Stretching zero-point energy of methyl chloroformate

Consider the 7 bonds of methyl chloroformate (SMILES COC(=O)Cl), with the dihedral O–C–O–C near 0°, leaving out all other motion: 1 is C–Cl (1.768 Å, a = 1.77 Å⁻¹); 2 is C–O (1.191 Å, a = 2.29 Å⁻¹); 3 is C–O (1.326 Å, a = 2.28 Å⁻¹); 4 is C–O (1.436 Å, a = 1.98 Å⁻¹); 5 is C–H (1.096 Å, a = 1.92 Å⁻¹); 6 and 7 are C–H (1.100 Å, a = 1.94 Å⁻¹). With Δrᵢ a bond's extension and aᵢ its Morse parameter, let xᵢ = aᵢΔrᵢ ∈ ℝ, pᵢ = −i∂/∂xᵢ and yᵢ = 1 − exp(−xᵢ). Wilson's kinetic matrix and B3LYP/def2-SVP force constants, rounded and without couplings under 0.4%, give symmetric matrices g and f. In cm⁻¹, H = p·gp + y·fy, with

p·gp = 5.91p₁² + 12.9p₂² + 12.8p₃² + 9.64p₄² + 66.8p₅² + 68.2(p₆² + p₇²) − 6.3p₁p₂ − 3.7(p₁p₃ + p₅p₆ + p₅p₇) − 8.9p₂p₃ − 4.1p₃p₄ − 2.9p₄p₅ − 3.8(p₄p₆ + p₄p₇) − 3.5p₆p₇,
y·fy = 25800y₁² + 70200y₂² + 34600y₃² + 32300y₄² + 37600y₅² + 35800(y₆² + y₇²) + 10000y₁y₂ + 8700y₁y₃ − 810y₁y₄ + 11000y₂y₃ − 1500y₂y₄ + 3400y₃y₄ − 730(y₃y₆ + y₃y₇) + 1500y₄y₅ + 2100(y₄y₆ + y₄y₇) + 340y₆y₇.

Bound its lowest eigenvalue E. All claims are about this model, not about experiment.

Bounds, including any figure marked "at least", are rounded outwards (lower ones down, upper ones up); within lower bounds, ε and d·η/2 are rounded up, and the bonds' energies down. The percentages below come from the printed numbers.

Uncoupled, each bond would be a Morse oscillator with energy √(gᵢᵢfᵢᵢ) − gᵢᵢ/4, in all 389.007 + 948.395 + 662.292 + 555.597 + 1568.128 + 2·1545.499 = 7214.417. Since |2gᵢⱼpᵢpⱼ| ≤ ε(gᵢᵢpᵢ² + gⱼⱼpⱼ²) for ε = |gᵢⱼ|/√(gᵢᵢgⱼⱼ), and likewise for f, paying for the cross terms leaves the shares (0.426, 0.292, 0.255, 0.607, 0.886, 0.871, 0.871) of the gᵢᵢ and (0.721, 0.754, 0.669, 0.834, 0.978, 0.953, 0.953) of the fᵢᵢ. So E ≥ 215.77 + 445.57 + 274.05 + 395.56 + 1460.46 + 2·1408.75 = 5608.91, and with one quantum in bond 1 the next level is at least 6036.7.

Completing a square with any vector field F(x) gives p·gp ≥ div F − F·g⁻¹F. Take F = N(y − η) for a matrix N with diagonal d, so that div F = Σdᵢ(1 − yᵢ), and put η = f⁻¹d/2. What remains is a quadratic form, and

E ≥ tr N − d·η/2 whenever f − Nᵀg⁻¹N ⪰ 0.

For N = diag(235.9, 647.7, 411.9, 424, 1514.8, 1487.9, 1487.9) that matrix has the pivots 13000, 18400, 10900, 8510, 2840, 1990, 0.0300, and E ≥ 6210.1 − 49.54. The choice N = √(gf) makes the matrix vanish. Its trace is half the sum of the harmonic frequencies 660.4, 1059.4, 1256.4, 1918.0, 3054.1, 3157.4, 3203.0, which before their rounding is at least 7154.33. It has d = (349.67, 921.76, 627.08, 548.51, 1584.17, 1561.58, 1561.58) and η = (0.00447, 0.00571, 0.00773, 0.00638, 0.0209, 0.0216, 0.0216), whose unrounded values give d·η/2 ≤ 57.91.

From above, take the product of exp(−bᵢ(1 − mᵢ)xᵢ + bᵢyᵢ), with b = (66.07, 73.77, 51.99, 57.88, 23.72, 22.91, 22.91) and means ⟨y⟩ = m = (0.00516, 0.00584, 0.00818, 0.00652, 0.0209, 0.0216, 0.0216). Its energy is 3578.85 (kinetic) + 3579.40 (variances) + 58.59 (m·fm). Ritz's method multiplies it by polynomials in y. Each distance below is to the best opposite bound, 7096.42 or 7096.85, relative to the anharmonic correction 57.91.

method | bound | distance | time
N diagonal | ≥ 6160.56 | 1620% | 30 ms
N on bonds that meet (27 entries) | ≥ 7063.7 | 57% | 50 ms
N full (49 entries) | ≥ 7096.42 | 0.74% | 20 ms
degree 0 (1 function) | ≤ 7216.9 | 208% | 50 ms
degree 2 (36 functions) | ≤ 7108.9 | 22% | 60 ms
degree 4 (330 functions) | ≤ 7098.3 | 3.2% | 80 ms
degree 6 (1716 functions) | ≤ 7097.01 | 1.0% | 100 ms
degree 8 (6435 functions) | ≤ 7096.85 | 0.74% | 500 ms

Temple's inequality cannot start, since 6036.7 is 1060 below the trial energy. So 7096.42 ≤ E ≤ 7096.85 for methyl chloroformate, and the uncoupled value is too high by at least 110.

Forcing some entries of N to zero, and maximizing its trace again, shows what the 5 kinds of pair with the largest |NᵢⱼNⱼᵢ| are worth; the loss is the fall in the lower bound. Couplings are relative to the geometric mean of the diagonal, and the correlation of the y's is the Ritz state's.

pairs | bonds | in g | in f | correlation | loss
(2,3) | C–O, C–O | −0.346 | 0.112 | −0.223 | 200
(1,2) | C–Cl, C–O | −0.361 | 0.117 | −0.223 | 190
(3,4) | C–O, C–O | −0.185 | 0.051 | −0.124 | 60
(1,3) | C–Cl, C–O | −0.213 | 0.146 | −0.197 | 78
(5,6) (5,7) | C–H, C–H | −0.027 | 0 | −0.013 | 60

For other masses, recalculate the full N, and the Ritz value at degree 8 with b and m adapted to the new g. A deuteron on bond 5 makes g₅₅ = 35.99 and 6681.51 ≤ E ≤ 6681.93. A deuteron on bond 6 makes g₆₆ = 36.75 and 6687.24 ≤ E ≤ 6687.65. In this model deuterium therefore prefers bond 5 (C–H), by at least 5.3 cm⁻¹.

Gaps and ratios use the printed bounds unless stated. Intermediate decimals and uncertified values are each rounded from full precision. The final lower bound is that of the full N, kept to eight decimals.